Heat-bath dynamics of sequences of 5 letters with forbidden neighbours

Each site of an infinite chain holds one of a, b, c, d, e. There may be no string bd, be, cc, ce, db, dd, eb or ec. All allowed configurations have equal weight. At rate 1 each site is redrawn given all the others. Bound the generator's gap Δ in equilibrium.

All bounds are rounded outwards (lower ones down, upper ones up). The percentage width comes from the printed bounds, as does the percentage after “at least”, which is rounded down.

Minus the generator is H = Σhᵢ, with projectors hᵢ = 1 − (conditional average over site i). In each context, with a dot for that site, the odds of a:b:c:d:e are
1:1:1:1:1 in a·a
1:1:1:0:0 in a·b b·a b·b
1:1:0:1:0 in a·c c·a c·c
1:0:1:0:1 in a·d d·a d·d
1:0:0:1:1 in a·e e·a e·e
1:1:0:0:0 in b·c c·b
1:0:1:0:0 in b·d d·b
1:0:0:1:0 in c·e e·c
1:0:0:0:1 in d·e e·d
Elsewhere its value is forced.
The moves connect all fillings of 2 or more sites, so only constants are invariant.

Path coupling gives Δ ≥ κ if a one-site difference between two copies always heals faster, by κ, than it spreads. The same update rule extends to forbidden configurations, so the copies may pass through those. The difference heals at rate 1, and spreads at the total variation by which it shifts a neighbour's law. When the site beyond is a, b, c, d, e, that is:
difference | either side | worst total
a/b | 2/5, 0, 1/3, 1/3, 2/3 | 4/3
a/c | 2/5, 1/3, 0, 2/3, 1/3 | 4/3
a/d | 2/5, 1/3, 2/3, 0, 1/3 | 4/3
a/e | 2/5, 2/3, 1/3, 1/3, 0 | 4/3
b/c | 1/3, 1/3, 1/3, 1/2, 1/2 | 1
b/d | 1/3, 1/3, 1/2, 1/3, 1/2 | 1
b/e | 2/3, 2/3, 1/2, 1/2, 2/3 | 4/3
c/d | 2/3, 1/2, 2/3, 2/3, 1/2 | 4/3
c/e | 1/3, 1/2, 1/3, 1/2, 1/3 | 1
d/e | 1/3, 1/2, 1/2, 1/3, 1/3 | 1
So κ = 1 − 4/3 = −1/3, which fails.

H² is H plus anticommutators, and only nearby ones can be negative. They obey {hᵢ,hⱼ} ≥ −c(hᵢ + hⱼ), with c the largest canonical correlation below 1 between the two sites, given the rest. The leading cases, one for each nonzero value:
context | joint weights | c²
a··a | [[1,1,1,1,1], [1,1,1,0,0], [1,1,0,1,0], [1,0,1,0,1], [1,0,0,1,1]] | (225x − 4)(9x − 2)² = 0, x = 2/9
a··b | [[1,1,1,0,0], [1,1,1,0,0], [1,1,0,0,0], [1,0,1,0,0], [1,0,0,0,0]] | (90x − 13)(6x − 1) = 0, x = 1/6
b··b | [[1,1,1,0,0], [1,1,1,0,0], [1,1,0,0,0], [0,0,0,0,0], [0,0,0,0,0]] | 1/9
b··d | [[1,0,1,0,1], [1,0,1,0,0], [1,0,0,0,0], [0,0,0,0,0], [0,0,0,0,0]] | (9x − 1)(4x − 1) = 0, x = 1/4
So c ≤ 1/2: H² ≥ (1 − 2c)H just fails.

The transfer matrix on a, b, c, d, e is [[1,1,1,1,1], [1,1,1,0,0], [1,1,0,1,0], [1,0,1,0,1], [1,0,0,1,1]]. From x(x² − 2)(x² − 3x − 2) = 0 its top eigenvalue is (3 + √17)/2, with eigenvector (1, 0.6404, 0.6404, 0.6404, 0.6404). Unrounded, these give P(a) = 0.379, P(b) = 0.155, P(c) = 0.155, P(d) = 0.155, P(e) = 0.155, which add up to 1 before rounding.

Upper bounds. A test function Σₓe^(ikx)uₓ gives Δ ≤ f/S, its Dirichlet form over its variance, per site. Below, [w] is 1 where the string w occurs and 0 elsewhere. For u = [c] at k = π, f sums probability × rate × |change|² over one direction of each move that contributes: a(c→a)a 0.02986 × 1/5 × 1; a(c→a)b 0.01912 × 1/3 × 1; a(c→a)d 0.01912 × 1/3 × 1; a(c→b)a 0.02986 × 1/5 × 1; a(c→b)b 0.01912 × 1/3 × 1; a(d→c)a 0.02986 × 1/5 × 1; a(e→c)a 0.02986 × 1/5 × 1; a(e→c)d 0.01912 × 1/3 × 1; b(c→a)a 0.01912 × 1/3 × 1; b(c→a)b 0.01224 × 1/3 × 1; b(c→a)d 0.01224 × 1/2 × 1; b(c→b)a 0.01912 × 1/3 × 1; b(c→b)b 0.01224 × 1/3 × 1; d(c→a)a 0.01912 × 1/3 × 1; d(c→a)b 0.01224 × 1/2 × 1; d(c→a)d 0.01224 × 1/3 × 1; d(e→c)a 0.01912 × 1/3 × 1; d(e→c)d 0.01224 × 1/3 × 1. S is the Fourier sum of the covariances at all distances, and both come from unrounded values. The best few distinct bounds from each length of string, with k the best multiple of π/2 or π/3 for each u:
u | mean | covariance at distance 0, 1, … | k | S | f | Δ ≤
[b] | 0.155 | 0.131, 0.0195, 0.0126 | 0 | 0.2080 | 0.1034 | 0.498
[c] | 0.155 | 0.131, −0.0241, 0.0126 | π | 0.2175 | 0.1034 | 0.476
[b] − [c] | 0 | 0.311, −0.0436, 0.0245 | π | 0.4723 | 0.2525 | 0.535
[b] − [e] | 0 | 0.311, 0.0872, 0.0490 | 0 | 0.634 | 0.219 | 0.346
[bb] | 0.0436 | 0.0417, 0.0103, 0.00154 | 0 | 0.0685 | 0.0704 | 1.03
[cd] | 0.0436 | 0.0417, −0.00190, 0.00154 | π | 0.0515 | 0.0541 | 1.06
Optimizing u on 2, 3, 4 sites (12, 44, 156 parameters, 0.1 s) gives Δ ≤ 0.304, 0.297, 0.297 at k = 0.

Lower bounds. Let εₘ be the least nonzero level of m consecutive terms with the worst fixed boundary. Terms more than 1 apart commute, so their products are ≥ 0, and ‖h‖ ≤ 1. Squaring the block and adding its translates, as Knabe did, then gives Δ ≥ (mεₘ − 1)/(m − 1). Gosset and Mozgunov's weights j(m + 1 − j) on the terms give (25/21)(ε₄ − 1/5) at m = 4. A semidefinite program also finds a γ for which H² − γH splits into positive m-term pieces and positive distant products, so Δ ≥ γ.
m | largest matrix | εₘ ≥ | that boundary | Knabe | Gosset–Mozgunov | unknowns in the program | γ | seconds
2 | 17 | 1/2 | b…d | none | none | 54 | 0.131 | 0.1
3 | 61 | 0.4311 | a…a | 0.146 | 0.182 | 920 | 0.266 | 1
4 | 217 | 0.3854 | a…a | 0.180 | 0.220 | – | not run | 0.2

So 0.266 ≤ Δ ≤ 0.297, a width of 10% of the upper bound. The level ε₄ exceeds Δ by at least 29%.